Moment hierarchy for the spin-1/2 XXZ model on a 3/8-depleted body-centred cubic lattice, J = (1, 0.4), Δ = 0.5

Spins 1/2 with Pauli matrices X, Y, Z sit on an infinite body-centred cubic lattice with 3/8 of its sites removed. Its 3D cell has five sites (A1, A2, B, C1, C2), and B(0,0,−1) is B shifted by (0,0,−1) cells. Each cell's twelve bonds form two symmetry classes:
class 1, J₁ = 1: A1–B, A1–B(0,0,−1), A2–B, A2–B(0,−1,0) (making sheets)
class 2, J₂ = 0.4: A1–C1, A1–C1(−1,0,0), A1–C2, A1–C2(1,0,0), A2–C1, A2–C1(−1,0,0), A2–C2(0,−1,1), A2–C2(1,−1,1) (making sheets)
H = Σ J (XᵢXⱼ + YᵢYⱼ + Δ ZᵢZⱼ) counts each bond once, with Δ = 0.5. Bound the ground-state energy per site, e.

Bounds and proved ranges are rounded outwards (lower ends down, upper ends up). Gaps and percentages come from the printed numbers.

Let t₁, t₂ be the means of ⟨XX + YY⟩ over each class and z₁, z₂ those of ⟨ZZ⟩ over each class. Then e = 0.8 t₁ + 0.64 t₂ + 0.4 z₁ + 0.32 z₂. Averaged over spin rotations about z, a bond has ⟨XX⟩ = ⟨YY⟩ = t/2. One bond splits into blocks with ZZ = −1 and 1, with levels −2.5, 1.5, 0.5 in class 1; −1, 0.6, 0.2 in class 2. Term by term, e ≥ −(4/5) × 2.5 − (8/5) × 1 = −3.6000.

Any state bounds e from above. These repeat a unit along the given cell vectors, perhaps with commuting or disjoint gates on top, so that interval arithmetic can evaluate them on the infinite lattice.
optimized unit | repeated by | e ≤
five unentangled spins | (1,0,0) (0,1,0) (0,0,1) | −1.44 + 10⁻⁶
five spins with 12 commuting gates exp(−iθSᶻSᶻ), one a bond, in local axes | (1,0,0) (0,1,0) (0,0,1) | −1.6451
one 15-site cluster | (1,1,−1) (1,0,1) (1,−1,0) | −1.5775
one 15-site cluster joined by three 4-site gates | (1,1,−1) (1,0,1) (1,−1,0) | −1.6386

The matrix ⟨P†Q⟩ over any list of operators is positive semidefinite in every state. A ground state averaged over symmetries keeps its energy, so entries can be equated under translations and 8 point operations, and many vanish or coincide by spin symmetries and time reversal. Optimizing over the remaining entries, or moments, is a semidefinite program, whose dual certificate is verified in interval arithmetic. Lists are centred on A1, B and C1, with 1 included, and reach is the sum of an operator's sites' distances from the centre, in bonds. For example, with A1, B, C1, B(0,0,−1) as sites 0 to 3, the matrix's real part includes
P \ Q | X₀ | X₁ | X₂ | iZ₀Y₂ | iZ₀Y₃
X₀ | 1 | (1/2)t₁ | (1/2)t₂ | (1/2)t₂ | (1/2)t₁
X₁ | (1/2)t₁ | 1 | ⟨X₁X₂⟩ | 0 | 0
X₂ | (1/2)t₂ | ⟨X₁X₂⟩ | 1 | −z₂ | 0
iZ₀Y₂ | (1/2)t₂ | 0 | −z₂ | 1 | ⟨Y₂Y₃⟩
iZ₀Y₃ | (1/2)t₁ | 0 | 0 | ⟨Y₂Y₃⟩ | 1

rung | operators added (how many at each centre) | moments | e ≥ | relative gap to −1.6451 | uncertified t₁, t₂, z₁, z₂ | seconds
1 | X, Y, Z to reach 1 (21+15+15); H's own bond strings to reach 1 (18+12+12) | 26 | −1.8991 | 15% | −1.19, −1.07, −0.40, −0.32 | <0.1
2 | X, Y, Z to reach 2 (57+63+57) | 128 | −1.8991 | 15% | −1.19, −1.07, −0.40, −0.32 | <0.1
3 | other Pauli strings on bonds to reach 1 (36+24+24) | 128 | −1.7991 | 9.4% | −1.16, −1.09, −0.28, −0.18 | <0.1
4 | products of spins two steps apart to reach 2 (243+198+180) | 975 | −1.7317 | 5.3% | −1.14, −1.04, −0.27, −0.15 | 0.8
5 | three-spin products to reach 2 (405+162+162) | 975 | −1.7266 | 5.0% | −1.13, −1.05, −0.27, −0.16 | 0.9
6 | H's own bond strings to reach 3 (72+72+72); other Pauli strings on bonds to reach 3 (144+144+144) | 3360 | −1.7142 | 4.2% | −1.12, −1.06, −0.24, −0.15 | 13
Three-spin products live on connected triples.

Starting from rung 5's −1.7266, each group of operators is either dropped or extended by one shell, and the extensions' gains were used to choose rung 6:
operators | e ≥ if dropped | next reach (how many) | moments | e ≥ if extended
X, Y, Z | −1.7266 | not run | – | –
H's own bond strings | −1.7266 | 3 (72+72+72) | 2093 | −1.7248
other Pauli strings on bonds | −1.7266 | 3 (144+144+144) | 2305 | −1.7145
products of spins two steps apart | −1.7780 | not run | – | –
three-spin products | −1.7317 | not run | – | –
Dropping products of spins two steps apart costs most, 0.0514 or 63% of that rung's gap. Of the extensions that were run, that of other Pauli strings on bonds gains most, 0.0121 or 15% of that rung's gap. Adding other Pauli strings on bonds gained 0.1 at first, but none of that is lost by dropping them now.

Rung 6 raises the −3.6000 found by hand to −1.7142, with a separate certificate that isn't printed. So −1.7142 ≤ e ≤ −1.6451, which is 0.2051 to 0.2742 below the unentangled state's −1.44. Quantum Monte Carlo on 1080 sites at temperature 1/10 gives an uncertified −1.6665 ± 0.0006, 69% of the way from the lower bound to the upper. Minimizing and maximizing a mean under rung 5 and e ≤ −1.6451 bounds it too.
symmetry-averaged mean | rung 6, uncertified | best trial state | proved range
t₁ | −1.117 | −1.079 | −1.174 to −0.956
t₂ | −1.056 | −1.027 | −1.118 to −0.823
z₁ | −0.244 | −0.216 | not run
z₂ | −0.147 | −0.120 | −0.372 to −0.020
XX on A1–A2 (2 steps) | 0.447 | not run | 0.220 to 0.580
XX on A1–A1(1,0,0) (2 steps) | 0.429 | not run | 0.050 to 0.576
XX on A1–B(1,0,0) (3 steps) | −0.427 | not run | −0.600 to 0.123
XX on A1–B(0,−1,0) (3 steps) | −0.434 | not run | not run
XX on A1–A1(0,1,0) (4 steps) | 0.453 | not run | not run

At other values of Δ, rung 5 and a state with commuting gates, its repeating unit and angles chosen afresh for each row, give these bounds, beside the rung's uncertified means:
Δ | e ≥ | e ≤ | relative gap | t₁ | t₂ | z₁ | z₂ | XX on A1–A2
−0.1 | −1.5698 | −1.5184 | 3.4% | −1.13 | −1.08 | −0.18 | −0.11 | 0.49
0.1 | −1.6157 | −1.5551 | 3.9% | −1.13 | −1.07 | −0.21 | −0.13 | 0.47
0.3 | −1.6678 | −1.5975 | 4.4% | −1.13 | −1.06 | −0.23 | −0.14 | 0.45
0.7 | −1.7938 | −1.6971 | 5.7% | −1.11 | −1.02 | −0.31 | −0.18 | 0.41
0.9 | −1.8760 | −1.7531 | 7.0% | −1.05 | −0.94 | −0.39 | −0.27 | 0.37
1.3 | −2.2170 | −2.1510 | 3.1% | −0.63 | −0.42 | −0.77 | −0.78 | 0.12